O(8) quantum rotors on the two-leg ladder

Each site of the infinite two-leg ladder has a unit vector n with 8 components, whose squared angular momentum L² has levels l(l + 6). A site has 2 leg bonds and 1 rung bond.
H = ½ Σ L_i² − 3 Σ_leg n_i·n_j − (3/2) Σ_rung n_i·n_j.
Bound the ground-state energy per site, e.

Bounds are rounded outwards (lower ones down, upper ones up). Gaps come from the printed bounds.

Write the coupling as −(15/4)n·γn, where the matrix γ has 0.4 on leg bonds and 0.2 on rung bonds. Then −1 ≤ γ ≤ 1, and dropping L² gives e ≥ −15/4. Next give each bond the share |γ_ij| of its ends' kinetic energy. Its ground state is rotation invariant, and there it is |γ_ij| times the pendulum L² − (15/2) cos θ, with cos θ = n_i·n_j, which is tridiagonal on the zonal harmonics C_l, since cos θ C_l = ((l + 6)C_(l+1) + l C_(l−1))/(2l + 6). Its off-diagonal entries are negative, so putting any positive numbers in place of the C_l bounds it by the least ratio of a row's value to its C_l. Successive ratios C_l/C_(l−1) = 0.128, 0.0912, 0.084, 1, 1, … give at least −0.9605. The shares add up to ½ per site, so e ≥ −0.481.

Completing a square gives L_i² ≥ div F_i − F_i² for any tangent field F_i. For a matrix B = b(γ), let F_i be the part of (Bn)_i tangent to the sphere, and s = n_i·(Bn)_i. Then L_i² ≥ 7(B_ii − s) + s² − (Bn)_i², and s² − 7s ≥ −49/4. What is left of H is a quadratic form in unit vectors, which its extreme eigenvalue bounds, so
e ≥ (7/2) tr b − 49/8 − ½ max(b² + (15/2)γ),
with the trace taken per site and the maximum over −1 ≤ γ ≤ 1. Closed walks, with steps u = 0.4 and v = 0.2, give tr γ² = 2u² + v² = 0.36, tr γ⁴ = 6u⁴ + 12u²v² + v⁴ = 0.232 and tr γ⁶ = 20u⁶ + 90u⁴v² + 30u²v⁴ + v⁶ = 0.181824, while tr γ = tr γ³ = tr γ⁵ = 0.
b = 3.765 − 0.996γ has tr b = 3.765 and b² + (15/2)γ = 14.175225 + 0.00012γ + 0.992016γ² ≤ 15.1674, so e ≥ −0.532.
b = 3.73 − 1.03γ − 0.16γ² has tr b = 3.6724 and b² + (15/2)γ = 13.9129 − 0.1838γ − 0.1327γ² + 0.3296γ³ + 0.0256γ⁴ ≤ 13.952, so e ≥ −0.248.
b = 3.69 − 1.02γ − 0.16γ² − 0.04γ³ has tr b = 3.6324 and b² + (15/2)γ = 13.6161 − 0.0276γ − 0.1404γ² + 0.0312γ³ + 0.1072γ⁴ + 0.0128γ⁵ + 0.0016γ⁶ ≤ 13.618, so e ≥ −0.221.
The spherical model's b = √(13.5 − (15/2)γ) has tr b ≥ 3.6195 by Gauss quadrature, so e ≥ −0.207.

From above, independent rotors with |ψ|² = exp(κ cos θ) have ⟨cos θ⟩ = m(κ) = I₄(κ)/I₃(κ) and energy (7/8)κm − (15/4)m². No κ that was tried goes below 0. Let h = (15/2)γn. The Jastrow state |ψ|² = exp(½β Σ n·h) has, by parts, the energy ((7/8)β − ½)⟨n·h⟩. Take β = 0.27. Given the neighbours, n·h has the mean |h|m(β|h|). As m(x)/x falls, |h| ≤ 15/2, and ⟨h²⟩ ≥ 81/4 by Griffiths' inequality, ⟨n·h⟩ ≥ 2.7m(2.025) ≥ 0.6511, and e ≤ −0.171. Let |ψ|² be the distribution of the directions of Gaussian vectors, each component with covariance R = (15/2 + 8.4 − (15/2)γ)^(−1/2). Their correlation ρ ≥ 0.1000 and 0.05317 across bonds gives ⟨n_i·n_j⟩ = (1225π/4096)ρ ₂F₁(½, ½; 5; ρ²) ≥ 0.09400 and 0.04996. The kinetic energy is ⅛ of the Fisher information under rotations, which forgetting the lengths can't raise. So it is at most 7(R_ii (R⁻¹)_ii − 1) ≤ 0.1601, and e ≤ 0.1601 − 3 × 0.09400 − 3/4 × 0.04996 ≤ −0.159.

The table collects the lower bounds, by the degree of b. Gaps to −0.171 are relative to the best trial state's |e|, 0.171.
method | e ≥ | gap | seconds
single bonds | −0.481 | 181% | –
degree 1 | −0.532 | 211% | 0.006
degree 2 | −0.248 | 45% | 0.01
degree 3 | −0.221 | 29% | 0.008
degree 5 | −0.207 | 21% | 0.01
degree 8 | −0.207 | 21% | 0.03
square root | −0.207 | 21% | 0.2
So −0.207 ≤ e ≤ −0.171. Second-order perturbation theory gives −(9 + 1/2 × 9/4)/56 ≈ −0.181, which isn't excluded. Spin waves give −15/4 + 7/2 × 2.556 ≈ 5.20, above a trial state.

With N components, the coupling scaled as N(N − 1), and the better lower bound's gap relative to the size of the upper bound:
N | factor | e ≥ (bonds) | e ≥ (square root) | e ≤ | state | gap
2 | 1/28 | −0.0175 | −0.0130 | −0.0062 | Jastrow | 110%
3 | 3/28 | −0.0523 | −0.0291 | −0.0186 | Jastrow | 56%
5 | 5/14 | −0.1731 | −0.0808 | −0.0616 | Jastrow | 31%
9 | 9/7 | −0.618 | −0.262 | −0.220 | Jastrow | 19%
16 | 30/7 | −2.043 | −0.827 | −0.731 | Jastrow | 13%
32 | 124/7 | −8.452 | −3.306 | −3.104 | Gaussian | 6.5%